Two-electron density-matrix bounds for nitric acid (HNO₃), (12e, 11o)

The model geometry is planar Cs, with these bond lengths in Å: N–O1 1.38; N–O2 1.19; N–O3 1.20; O1–H 0.97. Angles: O2–N–O1 114°, O3–N–O1 116°, H–O1–N 104°. Dihedral: O2–N–O1–H 180°. H is the Coulomb Hamiltonian of 12 electrons in the 11 natural orbitals of a ¹A′ CASSCF/cc-pVDZ solution, with 10 inner orbitals (9 a′, 1 a″) kept full. This finite model is defined by its integrals in double precision, and its lower bounds say nothing about the continuum.

Orbitals (Cs labels; main atomic weights):
1 (a′): σ(N–O); N 2s 40%, O3 2p 22%, O2 2p 20%
2 (a′): σ(O1–H); O1 2p 56%, H 1s 24%
3 (a″): π(N–O2, N–O3); N 2p 53%, O3 2p 28%
4 (a′): σ(N–O2, N–O3); N 2p 38%, O2 2p 29%, O3 2p 29%
5 (a′): σ(N–O1); O1 2p 50%, N 2p 35%
6 (a″): nonbonding π; O2 2p 53%, O3 2p 45%
7 (a″): π*(N–O2, N–O3); N 2p 44%, O2 2p 27%
8 (a′): σ*(N–O1, N–O3); N 2s 38%, O1 2p 27%, O3 2p 10%
9 (a′): σ*(N–O); N 2p 38%, O2 2p 15%, O3 2p 13%
10 (a′): σ*(N–O2, N–O3); N 2p 43%, O2 2p 18%, O3 2p 17%
11 (a′): σ*(O1–H); H 1s 59%, O1 2p 20%, non-valence 12%

The determinant Φ with occupations |22222200000⟩ lies at −279.4657 hartree. E is H's lowest singlet eigenvalue, in millihartree (mEh) from there, and −E will be called the correlation energy. How closely does each positivity condition bound E, and what does it forbid?

Energy bounds are rounded outwards (lower ones down, upper ones up). The gaps and percentages that follow come from the printed numbers, and are rounded down where marked ≥.

⟨H⟩ is linear in the one- and two-electron density matrices (the moments), so its minimum under conditions that every state obeys is a lower bound, here certified in interval arithmetic. The minimizing moments are called the optimum. With annihilators a, occupations n = a†a and their total N, ⟨B†B⟩ ≥ 0 for any linear combination B of monomials aa (D), a†a† (Q) or a†a (G). For aaa (T1) or a†aa (T2), the three-electron terms cancel in ⟨B†B + BB†⟩ ≥ 0. The moments are spin-invariant, and obey the sum rules ⟨X(N − 12)⟩ = ⟨XS_z⟩ = 0 for X = 1 or a†a. So the 12 electrons form 21 singlet and 45 triplet pairs, and the 10 holes 15 and 30. The 2,041 distinct moments fill blocks of these sizes.
operators | A′ | A″
D, Q, spin 0 | 42 | 24
D, Q, spin 1 | 31 | 24
G, spin 0 | 73 | 48
G, spin 1 | 73 | 48
T1, spin 1/2 | 240 | 200
T1, spin 3/2 | 80 | 85
T2, spin 1/2 | 728 | 603
T2, spin 3/2 | 320 | 285

H couples Φ by V = 165 mEh to a function with occupations |22222020000⟩ that lies Δ = 764 above it, so those two alone reach about Δ/2 − √(V² + Δ²/4) = −34. Full CI (30,744 ¹A′ functions) gives a state Ψ with the leading weights |22222200000⟩ 0.902, |22222020000⟩ 0.025, |22220202000⟩ 0.0060, |22112210010⟩ 0.0058, |20222200002⟩ 0.0057, |22022220000⟩ 0.0053 and occupations 1.981, 1.979, 1.972, 1.969, 1.963, 1.932, 0.095, 0.039, 0.027, 0.023, 0.021. Ψ proves E ≤ −203.555 and is numerically exact, so a lower bound's gap to that is its own slack. Among cheaper upper bounds, CISD (268 functions) gives −186.9, CISDT (1,780 functions) gives −191.2 and CISDTQ (6,862 functions) gives −202.92.

In the ladder, Pauli caps each spin orbital at one electron. An eigenvalue is the least value of a condition's mean square over B with coefficients of norm 1, and the last column has those below −10⁻⁵ of the next two conditions, at each optimum.
conditions | E ≥ | gap | gap over −E | seconds | eigenvalues
D | −11494 | 11290.445 | 5547% | 2.3 | Q −4.9, G −30
D+Pauli | −8172 | 7968.445 | 3915% | 2.5 | Q −1.0, G −8.1
DQ | −1783 | 1579.445 | 776% | 2.7 | G −3.2, T1 −0.49
DG | −249.8 | 46.245 | 23% | 3.0 | Q −0.062, T1 −0.062
DQG | −232.7 | 29.145 | 14% | 3.6 | T1 −0.0087, T2 −0.015
DQG+T1 | −214.56 | 11.005 | 5.4% | 9.1 | T2 −0.0058
DQG+T2 | −204.754 | 1.199 | 0.59% | 99 | –
DQG+T1+T2 | −204.754 | 1.199 | 0.59% | 97 | –

D alone lets orbital 2 [σ(O1–H)] hold 5.34 electrons, and Pauli closes 29% of the D gap.

The D+Pauli optimum violates Q, for example on orbitals 1 [σ(N–O)] and 4 [σ(N–O2, N–O3)]. For B = a†₁↑a†₄↑, B†B = (1−n₁↑)(1−n₄↑) = 1 − n₁↑ − n₄↑ + n₁↑n₄↑ has the rounded mean 0.000 in Ψ, but −0.892 in that optimum. In all, Q closes 80% of the D+Pauli gap. Imposing this inequality alone gives E ≥ −8127, or 0.7% of the gain from Q. All of Q on these 2 orbitals gives E ≥ −7991, or 2.8% of that gain.

The DQ optimum violates G, for example on orbitals 6 [nonbonding π] and 10 [σ*(N–O2, N–O3)]. For B = a†₆↑a₁₀↓, B†B = (1−n₆↑)n₁₀↓ = n₁₀↓ − n₆↑n₁₀↓ has the mean 0.001 in Ψ, but −0.574 in that optimum. In all, G closes 98% of the DQ gap. Imposing this inequality alone gives E ≥ −1777, or 0.4% of the gain from G. All of G on these 2 orbitals gives E ≥ −1776, or 0.5% of that gain.

The DG optimum violates Q, for example on orbitals 3 [π(N–O2, N–O3)], 6 [nonbonding π] and 7 [π*(N–O2, N–O3)]. Take B₁ = a†₇↑a†₇↓, B₂ = a†₆↑a†₆↓ and B₃ = a†₃↑a†₃↓.
rounded mean of | Ψ | DG
B₁†B₁ = (1−n₇↑)(1−n₇↓) = 1 − n₇↑ − n₇↓ + n₇↑n₇↓ | 0.939 | 0.923
B₂†B₂ = (1−n₆↑)(1−n₆↓) = 1 − n₆↑ − n₆↓ + n₆↑n₆↓ | 0.028 | 0.025
B₃†B₃ = (1−n₃↑)(1−n₃↓) = 1 − n₃↑ − n₃↓ + n₃↑n₃↓ | 0.006 | 0.011
B₁†B₂ = a₇↓a₇↑a†₆↑a†₆↓ = a†₆↑a†₆↓a₇↓a₇↑ | −0.158 | −0.189
B₁†B₃ = a₇↓a₇↑a†₃↑a†₃↓ = a†₃↑a†₃↓a₇↓a₇↑ | −0.073 | −0.115
B₂†B₃ = a₆↓a₆↑a†₃↑a†₃↓ = a†₃↑a†₃↓a₆↓a₆↑ | 0.012 | −0.017
For B = B₁ + 2B₂ + 2B₃, the last column gives ⟨B†B⟩ = 0.923 + 4×0.025 + 4×0.011 − 4×0.189 − 4×0.115 − 8×0.017 = −0.285, against 0.247 in Ψ. In all, Q closes 37% of the DG gap. Imposing this 3×3 block alone gives E ≥ −247.4, or 14% of the gain from Q. All of Q on these 3 orbitals gives E ≥ −245.7, or 24% of that gain.

The DQG optimum violates T1, for example on orbitals 4 [σ(N–O2, N–O3)], 8 [σ*(N–O1, N–O3)], 9 [σ*(N–O)] and 10 [σ*(N–O2, N–O3)]. Take B₁ = a₁₀↑a₉↑a₄↑ and B₂ = a₁₀↑a₈↑a₄↑ (braces are anticommutators).
rounded mean of | Ψ | DQG
{B₁†, B₁} = n₄↑n₉↑n₁₀↑ + (1−n₄↑)(1−n₉↑)(1−n₁₀↑) = 1 − n₄↑ − n₉↑ − n₁₀↑ + n₄↑n₉↑ + n₄↑n₁₀↑ + n₉↑n₁₀↑ | 0.0040 | 0.0036
{B₂†, B₂} = n₄↑n₈↑n₁₀↑ + (1−n₄↑)(1−n₈↑)(1−n₁₀↑) | 0.0045 | 0.0015
{B₁†, B₂} = [n₄↑n₁₀↑ − (1−n₄↑)(1−n₁₀↑)]a†₉↑a₈↑ = −(1 − n₄↑ − n₁₀↑)a†₉↑a₈↑ | 0.0034 | 0.0041
In the last column the cross term's size exceeds the Cauchy–Schwarz limit √(0.0036×0.0015) = 0.0023. For B = B₁ − B₂, ⟨B†B + BB†⟩ = 0.0036 + 0.0015 − 2×0.0041 = −0.0031, against 0.0017 in Ψ. In all, T1 closes 62% of the DQG gap. Imposing this 2×2 block alone gains next to nothing. All of T1 on these 4 orbitals gains next to nothing.

The DQG optimum violates T2, for example on orbitals 2 [σ(O1–H)], 7 [π*(N–O2, N–O3)] and 11 [σ*(O1–H)]. For B = a†₇↓a₁₁↑a₂↑, {B†, B} = n₂↑(1−n₇↓)n₁₁↑ + (1−n₂↑)n₇↓(1−n₁₁↑) = n₇↓ − n₂↑n₇↓ + n₂↑n₁₁↑ − n₇↓n₁₁↑ has the mean 0.0020 in Ψ, but −0.0016 in that optimum. In all, T2 closes 96% of the DQG gap. Imposing this inequality alone gains next to nothing. All of T2 on these 3 orbitals gains next to nothing.

The DQG+T1 optimum violates T2, for example on orbitals 1 [σ(N–O)], 2 [σ(O1–H)], 4 [σ(N–O2, N–O3)], 6 [nonbonding π] and 11 [σ*(O1–H)]. Take B₁ = a†₆↓a₁₁↑a₄↑, B₂ = a†₆↓a₁₁↑a₁↑ and B₃ = a†₆↓a₁₁↑a₂↑.
rounded mean of | Ψ | DQG+T1
{B₁†, B₁} = n₄↑(1−n₆↓)n₁₁↑ + (1−n₄↑)n₆↓(1−n₁₁↑) = n₆↓ − n₄↑n₆↓ + n₄↑n₁₁↑ − n₆↓n₁₁↑ | 0.01205 | 0.01407
{B₂†, B₂} = n₁↑(1−n₆↓)n₁₁↑ + (1−n₁↑)n₆↓(1−n₁₁↑) | 0.00815 | 0.01143
{B₃†, B₃} = n₂↑(1−n₆↓)n₁₁↑ + (1−n₂↑)n₆↓(1−n₁₁↑) | 0.00170 | 0.00121
{B₁†, B₂} = [(1−n₆↓)n₁₁↑ − n₆↓(1−n₁₁↑)]a†₄↑a₁↑ = −(n₆↓ − n₁₁↑)a†₄↑a₁↑ | 0.00069 | 0.00073
{B₁†, B₃} = [(1−n₆↓)n₁₁↑ − n₆↓(1−n₁₁↑)]a†₄↑a₂↑ = −(n₆↓ − n₁₁↑)a†₄↑a₂↑ | 0.00110 | 0.00154
{B₂†, B₃} = [(1−n₆↓)n₁₁↑ − n₆↓(1−n₁₁↑)]a†₁↑a₂↑ = −(n₆↓ − n₁₁↑)a†₁↑a₂↑ | −0.00231 | −0.00362
For B = B₁ − 2B₂ − 6B₃, the last column gives ⟨B†B + BB†⟩ = 0.01407 + 4×0.01143 + 36×0.00121 − 4×0.00073 − 12×0.00154 − 24×0.00362 = −0.00493, against 0.03445 in Ψ. In all, T2 closes 89% of the DQG+T1 gap. Imposing this 3×3 block alone gains next to nothing. All of T2 on these 5 orbitals gains next to nothing.

The optima's moments, here and above, are uncertified. In this selection, n with no arrow counts both spins, and S is an orbital's spin.
rounded mean of | Ψ | DQG+T1+T2 | DQG+T1 | DQG | DQ
n₁ | 1.981 | 1.981 | 1.979 | 1.974 | 1.386
n₂ | 1.979 | 1.978 | 1.977 | 1.976 | 1.079
n₃ | 1.972 | 1.971 | 1.968 | 1.961 | 1.258
n₄ | 1.969 | 1.968 | 1.966 | 1.966 | 1.350
n₅ | 1.963 | 1.962 | 1.960 | 1.959 | 1.232
n₆ | 1.932 | 1.931 | 1.923 | 1.918 | 1.285
n₇ | 0.095 | 0.097 | 0.105 | 0.114 | 1.016
n₈ | 0.039 | 0.040 | 0.044 | 0.044 | 0.966
n₉ | 0.027 | 0.027 | 0.030 | 0.034 | 0.754
n₁₀ | 0.023 | 0.024 | 0.025 | 0.030 | 0.712
n₁₁ | 0.021 | 0.021 | 0.023 | 0.024 | 0.963
a†₇↑a†₇↓a₆↓a₆↑ | −0.158 | −0.158 | −0.166 | −0.171 | −0.001
a†₈↑a†₈↓a₅↓a₅↑ | −0.079 | −0.080 | −0.086 | −0.093 | −0.166
a†₁₁↑a†₁₁↓a₂↓a₂↑ | −0.079 | −0.079 | −0.080 | −0.082 | −0.022
S₆·S₇ | −0.009 | −0.009 | −0.008 | −0.009 | 0.004
S₃·S₇ | −0.008 | −0.008 | −0.008 | −0.006 | −0.001

So −204.754 ≤ E ≤ −203.555. CISD provably holds at least 186.9/232.7 ≥ 80.3% of the correlation energy by DQG, and 186.9/204.754 ≥ 91.2% by DQG+T1+T2.